Blume–Emery–Griffiths model on the edge-centred cubic lattice, with J₁, J₂, K₁ and D

The infinite edge-centred cubic lattice consists of the integer points (x, y, z) with no odd coordinate (type A) or one (type B), with metric R² = x² + y² + z². Each site has a spin S = 0 or ±1, and H = Σ J SᵢSⱼ + Σ K Sᵢ²Sⱼ² + Σ D Sᵢ², counting each pair once, with couplings labelled by symmetry class.

class | R² | example | pairs per site
1 | 1 | (0,0,0) to (1,0,0), A–B | 3/2
2 | 2 | (1,0,0) to (0,1,0), B–B | 3

Bound the ground-state energy per site, E₀, for (J₁, J₂, K₁, D) = (2, 1, 2, 1), (−3, 1, 1, 3) and (−6, 1, 3, 1).

With spatial averages Q = ⟨S²⟩, C = ⟨SᵢSⱼ⟩ and X = ⟨Sᵢ²Sⱼ²⟩, the energy per site is E = (3/2)J₁C₁ + 3J₂C₂ + (3/2)K₁X₁ + (1/4)DQ_A + (3/4)DQ_B. An inequality that holds in every state of a small cluster can be averaged over all the cluster's symmetry images. That makes it a linear constraint on these moments in any configuration, periodic or not. Below, a, b, c, … are the values on a cluster's sites, in order, and brackets give the classes of their pairs. Each step adds a constraint that the last optimum violates, and minimizes E again. The steps were picked from a wider search, with the final certificate known.

For (2, 1, 2, 1), E = (1/4)Q_A + (3/4)Q_B + 3C₁ + 3C₂ + 3X₁. Term by term, E ≥ −6 at the moments (Q_A, Q_B, C₁, C₂, X₁) = (0, 0, −1, −1, 0).
On the pair a (0,0,0), b (1,0,0) [types AB; in class 1], ab + a²b² ≥ 0 in all 3² states, so L₁ = C₁ + X₁ ≥ 0. It was −1 at the last optimum; now linear programming gives E ≥ −3 at (0, 0, −1, −1, 1).
On (1,0,0), (0,1,0) [types BB; in class 2], a² + b² + 2ab ≥ 0 in all 3² states, so L₂ = Q_B + C₂ ≥ 0. It was −1; now E ≥ −9/4 at (0, 1, −1, −1, 1).
On the equilateral triangle a (1,0,0), b (0,1,0), c (0,0,1) [types BBB; all pairs in class 2], a² + b² + c² + 2ab + 2ac + 2bc ≥ 0 in all 3³ states, so L₃ = Q_B + 2C₂ ≥ 0. It was −1; now E ≥ −3/4 at (0, 1, −1, −1/2, 1).
On the sites of L₃, ab + ac + bc ≥ −1 in all 3³ states, so L₄ = 1 + 3C₂ ≥ 0. It was −1/2; now E ≥ −1/2 at (0, 2/3, −1, −1/3, 1).
The certificate is E + 1/2 = 3L₁ + (3/4)L₃ + (1/2)L₄ + (1/4)Q_A, in which no term is negative. From above, a search of periodic cells suggests S = −1 at (0,1,0); S = +1 at (1,0,0); otherwise S = 0, with periods (2,0,0), (0,2,0), (0,0,2) (4-site cell). Per cell SᵢSⱼ sums to 0 over 6 and −4 over 12 pairs, and the moments are (0, 2/3, 0, −1/3, 0), so E₀ = −1/2.
Relative to the ordering energy (a uniformly random configuration’s energy minus this one’s), 2 + 1/2 = 5/2, the gap went 220%, 100%, 70%, 10%, 0, and dropping one constraint reopens it to 120% (L₁), 10% (L₃) or 10% (L₄).

For (−3, 1, 1, 3), E = (3/4)Q_A + (9/4)Q_B − (9/2)C₁ + 3C₂ + (3/2)X₁. With L₁ to L₄, E ≥ −9/2 at (0, 0, 1, 0, 0).
On the sites of L₁, −ab + a²b² ≥ 0 in all 3² states, so L₅ = −C₁ + X₁ ≥ 0. It was −1; now E ≥ −3 at (0, 0, 1, 0, 1).
On the sites of L₁, a² − a²b² ≥ 0 in all 3² states, so L₆ = Q_A − X₁ ≥ 0. It was −1; now E ≥ −9/4 at (1, 0, 1, 0, 1).
On (0,0,0), (1,0,0), (0,1,0) [types ABB; ab, ac in class 1; bc in 2], b² + c² − ab − ac + 2bc ≥ 0 in all 3³ states, so L₇ = Q_B − C₁ + C₂ ≥ 0. It was −1; now E ≥ −1/4 at (1/3, 2/3, 1/3, −1/3, 1/3).
On the sites of L₇, 2a² + b² + c² − 2ab − 2ac + 2bc − a²b² − a²c² ≥ 0 in all 3³ states, so L₈ = Q_A + Q_B − 2C₁ + C₂ − X₁ ≥ 0. It was −1/3; now E ≥ 0 at (0, 0, 0, 0, 0).
The certificate is E = (3/4)L₃ + (9/4)L₅ + (3/4)L₇ + (3/4)L₈. Take S = 0 everywhere. Per cell SᵢSⱼ sums to 0 over 6 and 0 over 12 pairs, which matches the optimum, so E₀ = 0.
Relative to the ordering energy, 8/3, the gap went 169%, 113%, 84%, 9.4%, 0, and dropping one constraint reopens it to 9.4% (L₃), 56% (L₅), 9.4% (L₇) or 9.4% (L₈). For general couplings the multipliers are (12J₂ − 3D)/4 on L₃, (6K₁ + D)/4 on L₅, (3J₁ − 6J₂ + 3K₁ + 4D)/2 on L₆, (6J₁ − 24J₂ + 6K₁ + 13D)/4 on L₇ and (12J₂ − 6J₁ − 6K₁ − 7D)/4 on L₈. Varying D alone, the proof holds for 3 ≤ D ≤ 24/7.

For (−6, 1, 3, 1), E = (1/4)Q_A + (3/4)Q_B − 9C₁ + 3C₂ + (9/2)X₁. With L₁ to L₈, E ≥ −5/2 at (1, 1, 5/9, −1/3, 5/9).
On the sites of L₁, −a² − b² + a²b² ≥ −1 in all 3² states, so L₉ = 1 − Q_A − Q_B + X₁ ≥ 0. It was −4/9; now E ≥ −11/6 at (2/3, 2/3, 1/3, −1/3, 1/3).
On the tetrahedron a (0,0,0), b (1,0,0), c (0,1,0), d (0,0,1) [types ABBB; ab, ac, ad in 1; bc, bd, cd in 2], −3ab − 3ac − 3ad + 2bc + 2bd + 2cd + a²b² + a²c² + a²d² ≥ −2 in all 3⁴ states, so L₁₀ = 2 − 9C₁ + 6C₂ + 3X₁ ≥ 0. It was −2; now E ≥ −5/4 at (1, 1/3, 1/2, 1/6, 1/2).
The certificate is E + 5/4 = (33/8)L₅ + (3/4)L₈ + (3/8)L₁₀ + (1/2)(1 − Q_A). Take S = 0 where y ≡ 1 mod 2; otherwise S = +1 (4-site cell). Per cell SᵢSⱼ sums to 4 over 6 and 4 over 12 pairs, and the moments are (1, 2/3, 2/3, 1/3, 2/3), so E₀ = −5/4.
Relative to the ordering energy, 8/3 + 5/4 = 47/12, the gap went 32%, 15%, 0, and dropping one constraint reopens it to 91% (L₅), 19% (L₈) or 15% (L₁₀).

The searches whose results were kept took 0.3 s.